The monomer–dimer gas on a three-dimensional net with coordination 6

The infinite net has sites A and B in each cell (r₁,r₂,r₃). The bonds are A–B, A–B(0,1,0), A–B(0,0,−1), A–B(1,1,0), A–B(1,0,−1), A–B(0,1,−1) and their translates, where a bare letter means cell 0. Dimers cover bonds, no two sharing a site, with activity z = 1. Bound the pressure p = lim (ln Z)/N per site.

Bounds are rounded outwards (lower ones down, upper ones up). Gaps and percentages come from the printed numbers.

By Heilmann–Lieb the matching polynomial's roots are real, with squares x ≤ 4(6 − 1) = 20. So p is the mean of g(x) = ½ ln(1 + x), whose derivatives alternate in sign. By Godsil, ⟨xᵏ⟩ counts closed walks of length 2k on the tree of self-avoiding paths.

From any site, the paths of 1, 2, … steps number 6, 30, 150, 734, 3606, and the closed walks of 2, 4, … steps 6, 6² + 6×5 = 66, 6³ + 2×6×30 + 6×5² + 150 = 876, then 12770 and 196996.
With four rings of 4 bonds per cell, the mean first departs from that on the tree of all non-reversing paths at k = 4: 12786 − 8×4/2 = 12770.

For k = 0, 1, …, the moments mₖ = ⟨xᵏ⟩ begin 1, 6, 66, 876, 12770, 196996, 3156468, 51970904. The means of (20 − x)xᵏ begin 14, 54, 444, 4750, 58404, 783452.

A Gauss, Radau or Lobatto rule replaces the spectrum by a few weighted nodes with the same moments up to order K, fixing none, one or both ends of x's range as nodes. The others are the roots of a polynomial that is orthogonal under the weight which vanishes at those ends. The rule integrates a Hermite interpolant of g, whose remainder has one sign, so rules with a node at 0 give lower bounds and the others upper bounds.
K = 1: Lobatto gives (7/10) g(0) + (3/10) g(20), so p ≥ 0.456.
   Gauss gives g(6), so p ≤ 0.973.
K = 2: Radau gives (5/11) g(0) + (6/11) g(11), so p ≥ 0.677.
   Radau gives (98/113) g(27/7) + (15/113) g(20) ≈ 0.6853 + 0.2021, so p ≤ 0.888.
K = 3: Lobatto gives (55/148) g(0) + 0.5576 g(74/9) + (15/212) g(20) ≈ 0 + 0.619 + 0.108, so p ≥ 0.727.
   Gauss, from the roots of x² − 16x + 30, gives 0.6715 g(8 − √34) + 0.3285 g(8 + √34) ≈ 0.3873 + 0.4429, so p ≤ 0.831.
K = 4: Radau, from the roots of 75x² − 1567x + 6287, gives 0.2919 g(0) + 0.49297 g(5.416) + 0.21515 g(15.48) ≈ 0 + 0.458 + 0.301, so p ≥ 0.759.
   Radau, from the roots of 825x² − 10631x + 14841, gives 0.58304 g(1.593) + 0.37532 g(11.29) + 0.041635 g(20) ≈ 0.278 + 0.471 + 0.063, so p ≤ 0.812.
K = 5: Lobatto, from the roots of 14841x² − 261204x + 842219, gives 0.2538 g(0) + 0.4545 g(4.251) + 0.2655 g(13.35) + 0.02620 g(20) ≈ 0 + 0.3769 + 0.3536 + 0.0399, so p ≥ 0.770.
   Gauss, from the roots of 5505x³ − 142170x² + 895901x − 814566, gives 0.4851 g(1.090) + 0.3656 g(8.223) + 0.1493 g(16.51) ≈ 0.179 + 0.406 + 0.214, so p ≤ 0.799.
K = 6: Radau, from the roots of 407283x³ − 12491037x² + 107498874x − 225630197, gives 0.2139 g(0) + 0.39864 g(3.1069) + 0.27853 g(10.373) + 0.1089 g(17.19) ≈ 0 + 0.2816 + 0.3386 + 0.1580, so p ≥ 0.778.
   Radau, from the roots of 2137727x³ − 47974863x² + 254692346x − 186196483, gives 0.4341 g(0.8673) + 0.3544 g(6.795) + 0.1944 g(14.78) + 0.01712 g(20) ≈ 0.136 + 0.364 + 0.268 + 0.026, so p ≤ 0.794.

Gaps are relative to the last row's midpoint, p ≈ 0.786, and K = 9 is skipped.
K | p ≥ | p ≤ | gap/p
6 | 0.778 | 0.794 | 2.0%
7 | 0.7810 | 0.7898 | 1.1%
8 | 0.7832 | 0.7883 | 0.65%
10 | 0.7848 | 0.7866 | 0.23%
11 | 0.78516 | 0.78614 | 0.12%
These rules and 11 exact moments took 2 s. The Mayer series begins 3 − 33/2 + 146 − 6385/4 ≈ −1464, with growing terms. At K = 8, knowing only x ≤ 40 gives p ≤ 0.7892, and having no ceiling p ≤ 0.7898, which multiply the gap by 1.2 and 1.3.

The covered share of the sites is ρ = ⟨zx/(1 + zx)⟩. Its derivatives in x alternate too, and the rules without the top node are Padé approximants. These are the first few.
ρ ≤ 6z/(1 + 6z) ≤ 0.8572
ρ ≥ 6z/(1 + 11z) = 0.5000
ρ ≤ (6z + 30z²)/(1 + 16z + 30z²) ≤ 0.7660
ρ ≥ (450z + 4452z²)/(75 + 1567z + 6287z²) ≥ 0.6182
ρ ≤ (33030z + 489690z² + 814566z³)/(5505 + 142170z + 895901z² + 814566z³) ≤ 0.7197
K = 11 gives 0.6810 ≤ ρ ≤ 0.6864. The Bethe approximation, which ignores rings, gives p ≈ 0.78499, and that lies 0.022% of p below the lower bound. As z → ∞, the upper rule for ½⟨ln x⟩ puts the entropy of close-packed dimers at most 0.5340 per site, where the Brègman–Kahn–Lovász bound ln(6!)/12 is 0.5483.